Magnetization curves of an Ising model on the square lattice of alternating rows, with J₁, J₁′, J₁″ and J₂

The infinite square lattice of alternating rows consists of the integer points (x, y), of type A for even y and B for odd y, with metric R² = x² + y². Each site has a spin σ = ±1, and H = Σ J σᵢσⱼ, counting each pair once, with couplings labelled by symmetry class.

class | R² | example | pairs per site
1 | 1 | (0,0) to (0,1), A–B | 1
1′ | 1 | (0,0) to (1,0), A–A | 1/2
1″ | 1 | (0,1) to (1,1), B–B | 1/2
2 | 2 | (0,0) to (1,1), A–B | 2

Bound the least energy per site E₀ at each magnetization M from 0 to 1, for (J₁, J₁′, J₁″, J₂) = (5, −2, 5, 1) and (3, 2, 1, 1).

With spatial averages M = ⟨σ⟩ and C = ⟨σᵢσⱼ⟩, the energy per site is E = J₁C₁ + (1/2)J₁′C₁′ + (1/2)J₁″C₁″ + 2J₂C₂. An inequality that holds in every state of a small cluster can be averaged over all the cluster's symmetry images. That makes it a linear constraint on these moments in any configuration, periodic or not. Below, a, b, c, … are the values on a cluster's sites, in order, and brackets give the classes of their pairs. Coexisting domains of two structures attain the chord between their points (M, E). Kanamori's method proves a chord to be E₀ by writing E minus the chord as a sum of nonnegative terms. Overall M = (M_A + M_B)/2.

For (5, −2, 5, 1), E = 5C₁ − C₁′ + (5/2)C₁″ + 2C₂. A search of periodic cells suggests these structures, with moments (M_A, M_B, C₁, C₁′, C₁″, C₂):
I: σ = −1 on type A and σ = +1 on type B; (−1, 1, −1, 1, 1, −1); M = 0, E = −11/2
II: σ = −1 only where 2x + y ≡ 1 mod 4 (4-site cell); (1, 0, 0, 1, −1, 0); M = 1/2, E = −7/2
III: σ = +1 everywhere; (1, 1, 1, 1, 1, 1); M = 1, E = 17/2

On the pair a (0,0), b (0,1) [types AB; in class 1], L₁ = ⟨(1−a)(1−b)⟩ = 1 − M_A − M_B + C₁ ≥ 0.
On the right triangle a (0,0), b (1,0), c (0,1) [types AAB; ac in class 1; ab in 1′; bc in 2], ⟨(a−b+c)²⟩ = 3 + 2C₁ − 2C₁′ − 2C₂ ≥ 1, as the sum is odd, so L₂ = 1 + C₁ − C₁′ − C₂ ≥ 0.
On (0,0), (0,1), (1,1) [types ABB; ab in 1; bc in 1″; ac in 2], (a+b+c)² ≥ 1 gives L₃ = 1 + C₁ + C₁″ + C₂ ≥ 0.
Chord I–II is exact, as E − (4M − 11/2) = 2L₁ + (1/2)L₂ + (5/2)L₃ + (1/2)(1 − C₁′) ≥ 0.
On (0,0), (1,1) [types AB; in class 2], L₄ = ⟨(1−a)(1−b)⟩ = 1 − M_A − M_B + C₂ ≥ 0.
On (0,1), (1,1) [types BB; in class 1″], L₅ = ⟨(1−a)(1−b)⟩ = 1 − 2M_B + C₁″ ≥ 0.
Chord II–III is exact, as E − (24M − 31/2) = 5L₁ + 2L₄ + (5/2)L₅ + 5(1 − M_A) + (1 − C₁′) ≥ 0.

So in a field, with energy E − hM, M = 0 for 0 < h < 4, M = 1/2 for 4 < h < 24 and M = 1 for h > 24. A linear program at fixed M also bounds E₀, starting from the range that the one-site moments leave each term alone (Fréchet's inequalities). The table gives its bound at the M of I and II as larger clusters are admitted, and the worst gap there, relative to the 45/8 by which II beats a random arrangement with the same M, which has E = 17/8.

M | 0 | 1/2 | gap
each term alone (Fréchet) | −21/2 | −7/2 | 89%
plus L on ≤ 3 sites | −11/2 | −7/2 | 0

For (3, 2, 1, 1), E = 3C₁ + C₁′ + (1/2)C₁″ + 2C₂. The candidates are:
I: M = 0, E = −7/2
IV: σ = −1 only where 2x + y ≡ 0 mod 4 (4-site cell); (0, 1, 0, −1, 1, 0); M = 1/2, E = −1/2
III: M = 1, E = 13/2

On the square a (0,0), b (1,0), c (0,1), d (1,1) [types AABB; ac, bd in 1; ab in 1′; cd in 1″; ad, bc in 2], ⟨(a+b+c+d−1)²⟩ = 5 − 4M_A − 4M_B + 4C₁ + 2C₁′ + 2C₁″ + 4C₂ ≥ 1, so L₆ = 2 − 2M_A − 2M_B + 2C₁ + C₁′ + C₁″ + 2C₂ ≥ 0.
Chord I–IV is exact, as E − (6M − 7/2) = L₁ + L₆ + (1/2)(1 − C₁″) ≥ 0.
On (0,0), (1,0) [types AA; in class 1′], L₇ = ⟨(1−a)(1−b)⟩ = 1 − 2M_A + C₁′ ≥ 0.
Chord IV–III is exact, as E − (14M − 15/2) = 3L₁ + 2L₄ + (1/2)L₅ + L₇ + (1 − M_B) ≥ 0.
So M = 0 for 0 < h < 6, M = 1/2 for 6 < h < 14 and M = 1 for h > 14. At M = 0 the linear program's bound, with Fréchet's inequalities always kept, drops from −7/2 to −11/2 without L₆. No other single L matters there.

The searches whose results were kept took under 0.01 s, with candidate clusters and inequalities already listed.